15 free fermions in a polyomino of 15 squares

· A B · ·
C D E · ·
F G H I J
K L M N O

A to O are unit squares. Spinless fermions fill the lowest 15 levels λₙ of the continuum −∇² in their union, which has hard walls. Bound each level and the total energy. How sharp is Yang's inequality?

Bounds are rounded outwards (lower ones down, upper ones up). Gaps and percentages come from the printed bounds.

With area 15, the Li–Yau bound on the sum is 2π×15²/15 ≥ 94.24. Cutting the region into rectangles, and freeing each side that isn't entirely wall, lowers every level. A rectangle's levels are π² times the sum of (half-waves/length)² along x and y:

piece | size | hard on | levels/π²
AB | 2×1 | left, right, top | (1/2)² + (1/2)² = 1/2; 1 + (1/2)² = 5/4; too high: (1/2)² + (3/2)² = 5/2
CDEFGHKLM | 3×3 | left, bottom | (1/6)² + (1/6)² = 1/18; (1/6)² + (1/2)² = 5/18; (1/2)² + (1/6)² = 5/18; (1/2)² + (1/2)² = 1/2; (1/6)² + (5/6)² = 13/18; (5/6)² + (1/6)² = 13/18; (1/2)² + (5/6)² = 17/18; (5/6)² + (1/2)² = 17/18; (1/6)² + (7/6)² = 25/18; (5/6)² + (5/6)² = 25/18; (7/6)² + (1/6)² = 25/18; too high: (1/2)² + (7/6)² = 29/18
IJNO | 2×2 | right, bottom, top | (1/4)² + (1/2)² = 5/16; (3/4)² + (1/2)² = 13/16; (1/4)² + 1 = 17/16; too high: (3/4)² + 1 = 25/16

Hard partitions raise every level:

piece | size | levels/π²
ABDE | 2×2 | (1/2)² + (1/2)² = 1/2; (1/2)² + 1 = 5/4; 1 + (1/2)² = 5/4; 1 + 1 = 2; too high: (1/2)² + (3/2)² = 5/2
C | 1×1 | 1 + 1 = 2; too high: 1 + 2² = 5
FGHIJKLMNO | 5×2 | (1/5)² + (1/2)² = 29/100; (2/5)² + (1/2)² = 41/100; (3/5)² + (1/2)² = 61/100; (4/5)² + (1/2)² = 89/100; (1/5)² + 1 = 26/25; (2/5)² + 1 = 29/25; 1 + (1/2)² = 5/4; (3/5)² + 1 = 34/25; (4/5)² + 1 = 41/25; (6/5)² + (1/2)² = 169/100; 1 + 1 = 2; too high: (7/5)² + (1/2)² = 221/100

Crouzeix–Raviart levels μₙ on triangles of diameter at most h give 1/λₙ ≤ 1/μₙ + (0.1893h)² (Liu). This proves λ₁₇ ≥ 19.2, which lets the Lehmann–Goerisch method turn 16 piecewise polynomial Ritz functions into lower bounds. Level by level, there are four lower bounds and two upper ones:

n | ≥ cut | ≥ enclosing 5×4 box | ≥ Liu | ≥ Lehmann | ≤ Ritz | ≤ partitioned
1 | 0.54 | 1.01 | 1.71 | 1.72687 | 1.72688 | 2.87
2 | 2.74 | 2.19 | 3.33 | 3.34622 | 3.34623 | 4.05
3 | 2.74 | 2.86 | 4.09 | 4.11948 | 4.11949 | 4.94
4 | 3.08 | 4.04 | 5.15 | 5.18590 | 5.18591 | 6.03
5 | 4.93 | 4.16 | 6.69 | 6.74149 | 6.74150 | 8.79
6 | 4.93 | 5.94 | 7.62 | 7.68836 | 7.68838 | 10.27
7 | 7.12 | 6.02 | 8.62 | 8.71863 | 8.71867 | 11.45
8 | 7.12 | 6.93 | 10.59 | 10.69444 | 10.69449 | 12.34
9 | 8.01 | 7.13 | 10.94 | 11.06709 | 11.06715 | 12.34
10 | 9.32 | 8.78 | 11.19 | 11.29239 | 11.29245 | 12.34
11 | 9.32 | 9.10 | 12.27 | 12.41927 | 12.41935 | 13.43
12 | 10.48 | 10.26 | 13.14 | 13.31323 | 13.31333 | 16.19
13 | 12.33 | 10.48 | 14.92 | 15.14143 | 15.14162 | 16.68
14 | 13.70 | 11.44 | 15.60 | 15.82102 | 15.82147 | 19.74
15 | 13.70 | 11.86 | 16.50 | 16.75222 | 16.75294 | 19.74

Below, bracketing sums the cut and partitioned columns, and the finer Liu row and the last row sum theirs. The other rows are separate runs. Rows with a polynomial degree use Lehmann–Goerisch and Ritz, on meshes that are plain or graded towards the re-entrant corners. Liu's totals are compared with the last upper bound.

method | size | total ≥ | total ≤ | gap/upper | time
bracketing | 3 and 3 pieces | 110 | 172 | 36% | –
Liu, h = 0.50 | 342 edges | 122.7 | – | 15% | 50 ms
Liu, h = 0.13 | 5688 edges | 142.3 | – | 1.2% | 0.6 s
degree 2 | 103 functions | 115 | 150 | 23% | 20 ms
degree 3 | 244 functions | 142.3 | 144.6 | 1.6% | 20 ms
degree 3, graded | 448 functions | 142.9 | 144.4 | 1.0% | 30 ms
degree 5, graded | 1866 functions | 144.0280 | 144.0299 | 0.0013% | 0.1 s

In the plane, Yang's second inequality limits each level to three times the mean of those before it. For n = 2 to 15, the Ritz values make that at most 5.19, 7.61, 9.20, 10.8, 12.7, 14.5, 16.1, 18.1, 19.8, 21.2, 22.7, 24.1, 25.8, 27.3. It comes closest at n = 8, where Lehmann's bound is 66% of the limit.